Is there a gap in a qubit chain with the moves 001 ↔ 100 and 011 ↔ 110?

Each site of an infinite chain has the states |0⟩, |1⟩, and H = Σhᵢ, where hᵢ acts on 3 consecutive sites as P₁ + P₂ + P₃, with orthogonal projectors on
P₁: |001⟩ − 2|100⟩
P₂: |011⟩ − |110⟩
P₃: |101⟩
Bound Δ, the infimum of the positive spectrum over all finite defects and domain walls between zero-energy states.

All bounds are rounded outwards (lower ones down, upper ones up). The percentage width comes from the printed bounds, as does the percentage after “at least”, which is rounded down.

The moves conserve the count N(1). Up to period 3, the repeating patterns on which no term acts are 0 and 1.

Upper bounds. H maps a finite defect in such patterns only to other shapes and positions of it, and any positive level among these is at least Δ (z is the Bloch phase per step, tried at ±1). A search of hundreds of defects for low levels gave these examples:
- …111 0 111… only hops, in steps of 2. On it 2H = 4 − z − z⁻¹. At z = 1 this is 1.
- …000 1 000… only hops, in steps of 2. On it 5H = 5 − 2z − 2z⁻¹. At z = 1 this is 1/5.

On 4 sites, h₁+h₂ splits the strings on which it acts into connected classes:
0001 0100 (and 1 more with this spectrum): [[1,−2], [−2,4]]/5, eigenvalues 0, 1
0011 0110 1001 1100: [[7,−5,−4,0], [−5,10,0,−5], [−4,0,10,−4], [0,−5,−4,13]]/10, characteristic polynomial (x − 1)²(100x² − 200x + 9), eigenvalues (10 − √91)/10, 1 (×2), (10 + √91)/10
0101 (and 1 more with this spectrum): 1
0111 1101 (and 1 more with this spectrum): [[1,−1], [−1,3]]/2, characteristic polynomial 2x² − 4x + 1, eigenvalues (2 − √2)/2, (2 + √2)/2

On 5 sites, h₁+h₂+h₃ has these classes:
00001 00100 10000: [[1,−2,0], [−2,5,−2], [0,−2,4]]/5, eigenvalues 0, 3/5, 7/5
00010 01000: [[1,−2], [−2,4]]/5, eigenvalues 0, 1
00011 00110 01001 01100 10010 11000: [[7,−5,−4,0,0,0], [−5,12,0,−5,−4,0], [−4,0,10,−4,0,0], [0,−5,−4,18,0,−5], [0,−4,0,0,10,−4], [0,0,0,−5,−4,13]]/10, characteristic polynomial (5x − 3)(x − 1)(5x − 7)(50x³ − 200x² + 192x − 9), eigenvalues 0.0494, 3/5, 1, 7/5, …
00101 10001 10100: [[6,−2,0], [−2,5,−2], [0,−2,9]]/5, eigenvalues 3/5, 7/5, 2
00111 01101 10011 10110 11001 11100: [[7,−5,−4,0,0,0], [−5,20,0,0,−5,0], [−4,0,15,−5,−4,0], [0,0,−5,20,0,−5], [0,−5,−4,0,15,−4], [0,0,0,−5,−4,13]]/10, characteristic polynomial (2x − 3)(200x⁵ − 1500x⁴ + 4086x³ − 4887x² + 2441x − 372), eigenvalues 0.264, 0.781, 1.45, 3/2, …
01010: 1
01011 01110 11010: [[3,−1,0], [−1,2,−1], [0,−1,3]]/2, eigenvalues 1/2, 3/2, 2
01111 11011 11110: [[1,−1,0], [−1,4,−1], [0,−1,1]]/2, characteristic polynomial (2x − 1)(2x² − 5x + 1), eigenvalues (5 − √17)/4, 1/2, (5 + √17)/4
10101: 2
10111 11101: [[3,−1], [−1,3]]/2, eigenvalues 1, 2

A short certificate, checked exactly, is M = 0.49{h₁,h₂} + 0.4{h₂,h₃} + 0.11{h₃,h₄} + 0.55{h₁,h₃} + 0.45{h₂,h₄} + {h₁,h₄} + ΣᵢΣ_P aᵢ(P) Pᵢ ≥ 0, where h = ΣP:
projector | a₁, a₂, a₃, a₄ | 1 − Σa
P₁ | 0.25, 0.25, 0.23, 0.14 | 0.13
P₂ | 0.31, 0.25, 0.2, 0.11 | 0.13
P₃ | −0.27, 0.45, 0.58, 0.11 | 0.13
The anticommutators have total weight 1 at each distance up to 3, as in H², and farther terms commute and have products ≥ 0. So the translates of M add up to at most H² − 0.13H, and Δ ≥ 0.13.

Lower bounds. Let εₘ be the least nonzero level of m consecutive terms with open ends. Terms more than 2 apart commute, so their products are ≥ 0, and ‖h‖ ≤ 1. Squaring the block and adding its translates, as Knabe did, then gives Δ ≥ (mεₘ − 2²)/(m − 2), which no length below makes positive. More flexibly, a semidefinite program makes Σᵢⱼhᵢhⱼ/(m − |i − j|) − γΣhᵢ/m + Y⊗1 − 1⊗Y ≥ 0 on the block, where Y acts on the excited states of m − 1 terms, within each class of strings that they connect. Over all translates Y cancels and only distant products are missing, so H² ≥ γH and Δ ≥ γ.
m | largest matrix | εₘ ≥ | in the class of | unknowns in Y | γ | seconds
3 | 6 | 0.0493 | 00011 | 20 | fails (≈ −0.11) | 0.02
4 | 9 | 0.0511 | 000011 | 69 | 0.199999 | 0.06
5 | 18 | 0.0507 | 0000011 | – | not run | 0.01
6 | 36 | 0.0503 | 00000011 | – | not run | 0.02
7 | 60 | 0.0500 | 000000011 | – | not run | 0.03
8 | 100 | 0.0498 | 0000000011 | – | not run | 0.08
9 | 200 | 0.0497 | 00000000011 | – | not run | 0.2

What mattered at m = 4. Each version of that inequality is limited by a worst block state (uncertified), whose products at distance 0, 1, … add up to about the best γ, in units of its energy. With Y = 0 it has 5, 14, 54, 27% of its energy on successive terms, whereas Y forces equal shares.
version | % of its energy in the leading parts of h | products by distance | γ
Y = 0 | P₂: 70, P₁: 30 | 1.000, −1.389, 0.216, 0.006 | none
no products beyond distance 2 | P₃: 49, P₁: 28, P₂: 23 | 1.000, −0.667, −0.444 | none
full | P₁: 100 | 1.000, ≈0, −0.800, ≈0 | 0.199999

So 0.199999 ≤ Δ ≤ 1/5, a width of under 0.001% of the upper bound. The level ε₉ ≤ 0.0498, with ≈0, <1, <1, 1, 2, 7, 14, 51, 25% of its energy on successive terms, lies at least 75% below Δ: the ends put it inside the bulk gap.